Bounds on ground-state correlations in the Hubbard model on the simple cubic lattice at n = 1

Spin-½ electrons move on an infinite three-dimensional lattice. The bond vectors, in the lattice basis, are (1,0,0), (0,1,0), (0,0,1). Each site has six bonds.

  H = −Σ_bonds t T_ij + Σ_sites (U/2) q_i²,

with T_ij = Σ_σ (c†_iσ c_jσ + h.c.) and q_i = n_i − 1. Here t = 1 and U = 3. There is n = 1 electron per site, and e is the ground-state energy per site. What can be proved about ⟨q(000)²⟩ and ⟨S(000)·S(001)⟩, with S_i the spin at i, and about other local means, in any ground state averaged over the translations and point symmetries of H? Sites are named by position, so 100 is the site at (1,0,0).

Bounds and proved ranges are rounded outwards (lower ends down, upper ends up). Percentages and ratios come from the printed numbers.

Averaging also over spin rotations and the particle–hole symmetry changes none of the means bounded here. The state's expectation values (moments) have the given density, and obey four more kinds of constraint. Minimizing and maximizing a mean over all symmetric moments that do so is a semidefinite program, whose dual certifies the range.

Positivity: ⟨O†O⟩ ≥ 0 for every O on one bond, and for all linear combinations of the following. Operators are taken from windows: those of radius 0 and 1, counted in bonds, around the sites 000 001 010 011 100 101 110 111 hold 8 and 32 sites. The largest supplies c_i; b_i. That of radius 0 supplies S_i; {n_i, n_i²}; c_i c_i; c†_i c_j; c_i c_j; q_i c_j; S_i c_j; c†_i c_j c_j; S_i S_j; S_i c_l. Here a pair i, j is a bond; l is two bonds from i; b_iσ = (2n_i,−σ − 1)c_iσ. Adjoints and all spin components are included. Positivity is also imposed for all O on the sites 000 001 010 011. These involve 229 moments and give e ≥ −1.627.

Energy: a ground state lies below every trial state. Uncorrelated sites, filled at random so as to minimize just the on-site terms, have energy 0. A Hartree–Fock state in a doubled cell (local spins up to 0.21, hardly any net spin) gives e ≤ −1.281. Separate rods holding 2/3 of the bonds, in matrix-product states of bond dimension 50, give e ≤ −0.962. So the moments' energy is held below −1.281.

Stationarity: ⟨[H, O]⟩ = 0 for every number-conserving O. A search among O of low degree gave two independent equations with no new moments. An example follows. We write P_ij = c†_i↑ c†_i↓ c_j↓ c_j↑ + h.c., X_ij = Σ_σ (c†_iσ c_jσ + h.c.)(n_i,−σ − ½), Y_ij = Σ_σ (c†_iσ c_jσ + h.c.)(n_i,−σ − n_j,−σ)², S_ij = ½ c†_i σ c_j + h.c. (σ being the Pauli matrices) and R_kij = c†_k↑ c†_k↓ (c_i↓ c_j↑ + c_j↓ c_i↑) + h.c.
O = Σ_σ (n_i,−σ − ½) c†_iσ c_jσ − h.c., with i = 200, j = 100, gives after merging equivalent terms
  −1 + 2⟨q(100)²⟩ − ⟨q(100) q(200)⟩ + 4⟨S(100)·S(200)⟩ + 2⟨P(100,200)⟩ + 1.5⟨Y(100,200)⟩ + 4⟨X(100,201)⟩ + ⟨X(000,200)⟩ − 2⟨q(200) T(100,201)⟩ + 8⟨S(200)·S(100,201)⟩ + 4⟨R(200,100,201)⟩ − 0.5⟨q(200) T(100,300)⟩ + 2⟨S(200)·S(100,300)⟩ + ⟨R(200,100,300)⟩ = 0.
Without stationarity, the moments found at the lowest and highest ⟨q(000)²⟩ make it −1.53 and 1.46.

Stability: the state is a ground state of H − μN for some chemical potential μ, so ⟨O†[H − μN, O]⟩ ≥ 0. This is imposed for linear combinations of one-site operators from the window of radius 0. Particle–hole symmetry allows μ = 0, so they may add or remove particles. For Hermitian O it is the sum rule ⟨[O, [H, O]]⟩ ≥ 0:
  O = q(000) gives 6⟨T(000,001)⟩ ≥ 0.

The table has the proved ranges as constraints are added, and then as some are weakened again.
constraints | ⟨q(000)²⟩ | ⟨S(000)·S(001)⟩ | seconds
single bonds and energy | 0.011 to 0.947 | −0.742 to 0.114 | <0.1
positivity and energy | 0.121 to 0.612 | −0.292 to 0.077 | 4
+ stationarity | 0.174 to 0.577 | −0.272 to 0.077 | 3
+ stability | 0.174 to 0.576 | −0.272 to 0.077 | 4
no energy ceiling | 0.042 to 0.627 | −0.355 to 0.208 | 4
no energy ceiling and no stability | 0.000 to 1.000 | −0.360 to 0.250 | 3
For ⟨q(000)²⟩, stationarity narrows the range by 18%. With no ceiling it is 1.5 times as wide, and there stability cuts 42% of the range. For ⟨S(000)·S(001)⟩, stationarity narrows the range by 5.4%. With no ceiling it is 1.6 times as wide, and there stability cuts 7.7% of the range.

With all constraints, the proved ranges are these, beside uncertified values.
mean | bonds apart | proved range | best trial state
⟨q(000)²⟩ | 0 | 0.174 to 0.576 | 0.408
⟨T(000,001)⟩ | 1 | 0.514 to 0.750 | 0.631
⟨S(000)·S(001)⟩ | 1 | −0.272 to 0.077 | −0.083
⟨S(000)·S(011)⟩ | 2 | −0.161 to 0.164 | 0.046
⟨q(000) q(001)⟩ | 1 | −0.288 to 0.183 | −0.050
⟨q(000) q(011)⟩ | 2 | −0.167 to 0.374 | −0.001
⟨P(000,001)⟩ | 1 | −0.118 to 0.210 | 0.050

The sign of the spin correlation is left open for ⟨S(000)·S(001)⟩ and ⟨S(000)·S(011)⟩. The energy itself is known to 27% of the 1.281 gained over the uncorrelated sites: −1.627 ≤ e ≤ −1.281.